The form factor and inner probability of a quark pair in the Cornell potential, for l = 2

One particle moves in the 3D continuum with H = −½∇² + V, where V = −1/(4r) + r. Its lowest state with angular momentum l = 2 is ψ, with energy E₀. Enclose the form factor F = ⟨sin(qr)/(qr)⟩ at q = 1/2 and the inner probability P that r < 7/2, using trial functions that are r² exp(−κr) times a polynomial of n terms. Bounds are rounded outwards. Widths are taken from the printed bounds; other table entries, intermediate steps and diagnostics use unrounded values.

The bound τ is rounded up, except where it multiplies another number. The table's energies E are rounded up too.

As r is convex in 1/r, it lies above its tangent at r = 5/2, 5 − 25/(4r). So V ≥ 5 − 13/(2r), and the second l = 2 level is at least β = 5 − (13/2)²/32 = 471/128 ≈ 3.679.

Take the radial trial function φ = (1 − 10r)g, with g = r² exp(−2r). Averages over the density g²r² are [rᵏ] = (k + 6)!/(720×4ᵏ). Hφ = hg, with h = 143/(4r) − 159/2 + 21r − 10r². The squared norm is 1 − 35 + 350 = 316, while [(1 − 10r)h] = 143/6 − 437 + 1428 − 770 + 1575/2 = 3097/3 ≈ 1032.33 and [h²] = 20449/30 − 7579/2 + 31287/4 − 14189/2 + 14217/2 − 6615/2 + 7875/4 = 50837/15 ≈ 3389.13. So E ≈ 3.2669, which before rounding leaves the variance σ² ≈ 0.052616. By Temple and Eckart, φ's angle to ψ has tan θ ≤ τ = σ/(β − E) = 0.22938/0.41281 ≈ 0.5557.

Expanding ⟨ψ|A|φ⟩ about either state shows that their means differ by at most τ(Δ + Δ_ψ), where Δ and Δ_ψ are the standard deviations of A in φ and ψ. For A = sin(r/2)/(r/2), φ has ⟨A⟩ ≈ 0.7841 and ⟨A²⟩ ≈ 0.63149, so Δ = 0.1291. The gap limits ψ's spread: Aψ's excited part has the energy ½⟨A′²⟩, so Δ_ψ² ≤ ⟨A′²⟩/(2(β − E)) ≤ 0.2752², as |A′| ≤ 1/4. So ⟨A⟩ ≤ 0.7841 + 0.5557×(0.1291 + 0.2752) ≈ 1.009, and likewise ⟨A⟩ ≥ 0.559. Trivially, also ⟨A⟩ ≤ 1.

In φ, P = 1 − (55813384/711) exp(−14) ≈ 0.9347 = sin²(1.312). A projector's angle changes by at most θ ≤ 0.5072, so P lies in [0.51, 1.00].

Each row takes the round κ with the least τ, in a range set by a numerical estimate of ⟨r⟩, with round coefficients up to n = 2 and Ritz vectors beyond, all evaluated in exact rationals. The times leave out the search:
n | κ | ms | E | σ | τ | F in φ | in ψ | P in φ | in ψ
1 | 3/2 | 0.4 | 3.33334 | 0.514 | 1.49 | 0.7705 | [0.09, 1.00] | 0.8984 | [0.07, 1.00]
2 | 2 | 0.5 | 3.26688 | 0.229 | 0.556 | 0.7841 | [0.55, 1.00] | 0.9347 | [0.51, 1.00]
3 | 5/2 | 1 | 3.25163 | 0.134 | 0.313 | 0.7953 | [0.675, 0.916] | 0.9576 | [0.76, 1.00]
4 | 2 | 1 | 3.25013 | 0.0783 | 0.183 | 0.7961 | [0.726, 0.866] | 0.9632 | [0.86, 1.00]
6 | 7/2 | 3 | 3.24851 | 0.0187 | 0.0433 | 0.7981 | [0.781, 0.815] | 0.9673 | [0.950, 0.981]
8 | 10/3 | 3 | 3.24847 | 0.00183 | 0.00426 | 0.7981 | [0.7965, 0.7998] | 0.9677 | [0.9662, 0.9693]
12 | 10/3 | 9 | 3.24847 | 4.18×10⁻⁵ | 9.70×10⁻⁵ | 0.798149 | [0.798112, 0.798186] | 0.967775 | [0.967741, 0.967810]

The last intervals are 0.0093% and 0.0071% of their middles wide. Finite differences (uncertified) give F = 0.7981 and P = 0.9678, and the rest of the spectrum from 4.36, so β keeps 39% of the gap. The worked φ's true tan θ is 0.10, against 0.56. For F, the true Δ_ψ is 0.107, against the last row's bound of 0.270.